The order of the low levels of BeHe₂⁶⁺ (line, R = 1.5 bohr)

Two electrons move in the continuum around fixed nuclei: He(1), Be and He(2) lie on a line in that order, with spacing R, where R = 1.5. In atomic units Ĥ = h₁ + h₂ + 1/r₁₂, with h = −∇²/2 − 2/r_He(1) − 4/r_Be − 2/r_He(2). Energies omit the nuclear repulsion, 2·8/1.5 + 4/3 = 12. The point group is D∞h, of whose rotations about the z axis only multiples of 45° are used to sort the states. Levels are numbered 1¹Σg⁺, 2¹Σg⁺, … in each sector. How much of their order can be proved?

Bounds are rounded outwards (lower ones down, upper ones up). Gaps come from the printed numbers.

The states of h below −1.51 are counted by the eigenvalues above 1 of its Birman–Schwinger kernel. Expanding that in 1950 Sturmians, with a bound on the rest, shows that eigenvalue number 31 is at most 0.989, so there are only 30: 6×σg + 4×σu + 4×πu + 2×πg + 2×δg + δu + φu. Gaussian orbitals |i⟩ approximate those, and 3×σu + 4×σg + 2×πu + πg + δg more allow for correlation. Bounds on their residuals prove h ≥ Σ eᵢ|i⟩⟨i| − 1.51(1 − P), where P projects on all 45. These are the main ones used below, with their radius about the centre of charge, their mean inverse distance from each kind of centre (which shows where they sit) and their e:

orbital | √⟨r²⟩ | ⟨1/r_He(1)⟩ | ⟨1/r_Be⟩ | e
1σg | 0.434 | 0.67 | 4.00 | −10.674
1σu | 1.39 | 1.13 | 0.88 | −5.593
2σg | 1.51 | 1.20 | 0.89 | −5.320
1πu | 1.19 | 0.60 | 1.12 | −4.336
3σg | 1.5 | 0.70 | 0.99 | −3.623
2σu | 1.6 | 0.91 | 0.99 | −3.390
1πg | 1.8 | 0.62 | 0.65 | −3.037
1δg | 1.9 | 0.47 | 0.62 | −2.597
4σg | 2.5 | 0.52 | 0.61 | −2.566
2πu | 2.3 | 0.49 | 0.65 | −2.498
3σu | 2.5 | 0.58 | 0.47 | −2.430

Without repulsion a configuration has its bare energy, the sum of its e. A state with an electron outside P is only known to lie above −10.674 − 1.51 = −12.184, a ceiling on every bound from these orbitals. Bazley's projection restores part of the repulsion: by Cauchy–Schwarz, 1/r₁₂ is at least the operator that is (Q r₁₂ Q)⁻¹ on a set Q of configurations and 0 elsewhere, so that replacement lowers every level. Here Q holds all 2025 products, and the true Ĥ in the same space gives upper bounds (24 s). Each gap is relative to the level's distance below the one-electron ion at −10.670.

level | leading configuration (uncertified) | its bare energy | lower | upper | gap
1¹Σg⁺ | (1σg)² 98% | −10.674 − 10.674 = −21.348 | −19.192 | −18.990 | 2.4%
1³Σu⁺ | 1σg 1σu 98% | −10.674 − 5.593 = −16.267 | −15.480 | −15.468 | 0.25%
1¹Σu⁺ | 1σg 1σu 97% | −10.674 − 5.593 = −16.267 | −15.433 | −15.413 | 0.42%
1³Σg⁺ | 1σg 2σg 99% | −10.674 − 5.320 = −15.994 | −15.274 | −15.263 | 0.24%
2¹Σg⁺ | 1σg 2σg 97% | −10.674 − 5.320 = −15.994 | −15.198 | −15.168 | 0.67%
1³Πu | 1σg 1πu 97% | −10.674 − 4.336 = −15.010 | −14.086 | −14.066 | 0.59%
1¹Πu | 1σg 1πu 95% | −10.674 − 4.336 = −15.010 | −13.995 | −13.957 | 1.2%
2³Σg⁺ | 1σg 3σg 97% | −10.674 − 3.623 = −14.297 | −13.561 | −13.544 | 0.59%
3¹Σg⁺ | 1σg 3σg 92% | −10.674 − 3.623 = −14.297 | −13.479 | −13.432 | 1.7%
2³Σu⁺ | 1σg 2σu 95% | −10.674 − 3.390 = −14.064 | −13.248 | −13.218 | 1.2%
2¹Σu⁺ | 1σg 2σu 91% | −10.674 − 3.390 = −14.064 | −13.152 | −13.093 | 2.4%
1³Πg | 1σg 1πg 98% | −10.674 − 3.037 = −13.711 | −13.104 | −13.088 | 0.66%
1¹Πg | 1σg 1πg 98% | −10.674 − 3.037 = −13.711 | −13.101 | −13.084 | 0.70%
3³Σg⁺ | 1σg 4σg 96% | −10.674 − 2.566 = −13.240 | −12.760 | −12.745 | 0.72%
4¹Σg⁺ | 1σg 4σg 89% | −10.674 − 2.566 = −13.240 | −12.721 | −12.688 | 1.6%
1³Δg | 1σg 1δg 96% | −10.674 − 2.597 = −13.271 | −12.699 | −12.684 | 0.74%
1¹Δg | 1σg 1δg 96% | −10.674 − 2.597 = −13.271 | −12.697 | −12.681 | 0.80%
3³Σu⁺ | 1σg 3σu 98% | −10.674 − 2.430 = −13.104 | −12.656 | −12.631 | 1.3%
3¹Σu⁺ | 1σg 3σu 98% | −10.674 − 2.430 = −13.104 | −12.655 | −12.630 | 1.3%
2³Πu | 1σg 2πu 93% | −10.674 − 2.498 = −13.172 | −12.616 | −12.593 | 1.2%
2¹Πu | 1σg 2πu 87% | −10.674 − 2.498 = −13.172 | −12.574 | −12.536 | 2.0%

The same calculation puts every other level at −12.301 or above, so exactly 7·1 + 4·2 + 6·3 + 4·6 = 57 states lie lower, counting each level's spin and spatial degeneracy. The proved order is 1¹Σg⁺ < 1³Σu⁺ < 1¹Σu⁺ < 1³Σg⁺ < 2¹Σg⁺ < 1³Πu < 1¹Πu < 2³Σg⁺ < 3¹Σg⁺ < 2³Σu⁺ < {2¹Σu⁺, 1³Πg, 1¹Πg} < 3³Σg⁺ < {4¹Σg⁺, 1³Δg, 1¹Δg} < {3³Σu⁺, 3¹Σu⁺} < 2³Πu < 2¹Πu, with overlapping enclosures in braces. Repulsion puts 3¹Σu⁺ below 2¹Πu, although 1σg 3σu starts 0.068 above 1σg 2πu.

Separate Temple–Lehmann bounds with correlated Gaussians narrow 1¹Σg⁺ to [−19.0021041, −19.0020888], 1³Σu⁺ to [−15.4695084, −15.4694771] and 1¹Σu⁺ to [−15.4151469, −15.4151139].

Where one configuration makes up at least half of both a triplet and a singlet of the same symmetry, the best of these enclosures test Hund's rule. The means are those of the pure configuration in each spin:

configuration | levels | ⟨r₁₂⟩ | ⟨1/r₁₂⟩ | singlet − triplet | lower level
1σg 1σu | 1³Σu⁺, 1¹Σu⁺ | 1.40, 1.34 | 0.826, 0.914 | [0.0543302, 0.0543945] | triplet
1σg 2σg | 1³Σg⁺, 2¹Σg⁺ | 1.50, 1.49 | 0.743, 0.856 | [0.065, 0.106] | triplet
1σg 1πu | 1³Πu, 1¹Πu | 1.20, 1.12 | 0.990, 1.16 | [0.071, 0.129] | triplet
1σg 3σg | 2³Σg⁺, 3¹Σg⁺ | 1.50, 1.49 | 0.776, 0.920 | [0.065, 0.129] | triplet
1σg 2σu | 2³Σu⁺, 2¹Σu⁺ | 1.52, 1.46 | 0.869, 1.03 | [0.066, 0.155] | triplet
1σg 1πg | 1³Πg, 1¹Πg | 1.77, 1.77 | 0.644, 0.652 | [−0.013, 0.020] | undecided
1σg 4σg | 3³Σg⁺, 4¹Σg⁺ | 2.42, 2.41 | 0.511, 0.572 | [0.024, 0.072] | triplet
1σg 1δg | 1³Δg, 1¹Δg | 1.88, 1.87 | 0.616, 0.623 | [−0.013, 0.018] | undecided
1σg 3σu | 3³Σu⁺, 3¹Σu⁺ | 2.39, 2.39 | 0.471, 0.472 | [−0.024, 0.026] | undecided
1σg 2πu | 2³Πu, 2¹Πu | 2.19, 2.17 | 0.593, 0.664 | [0.019, 0.080] | triplet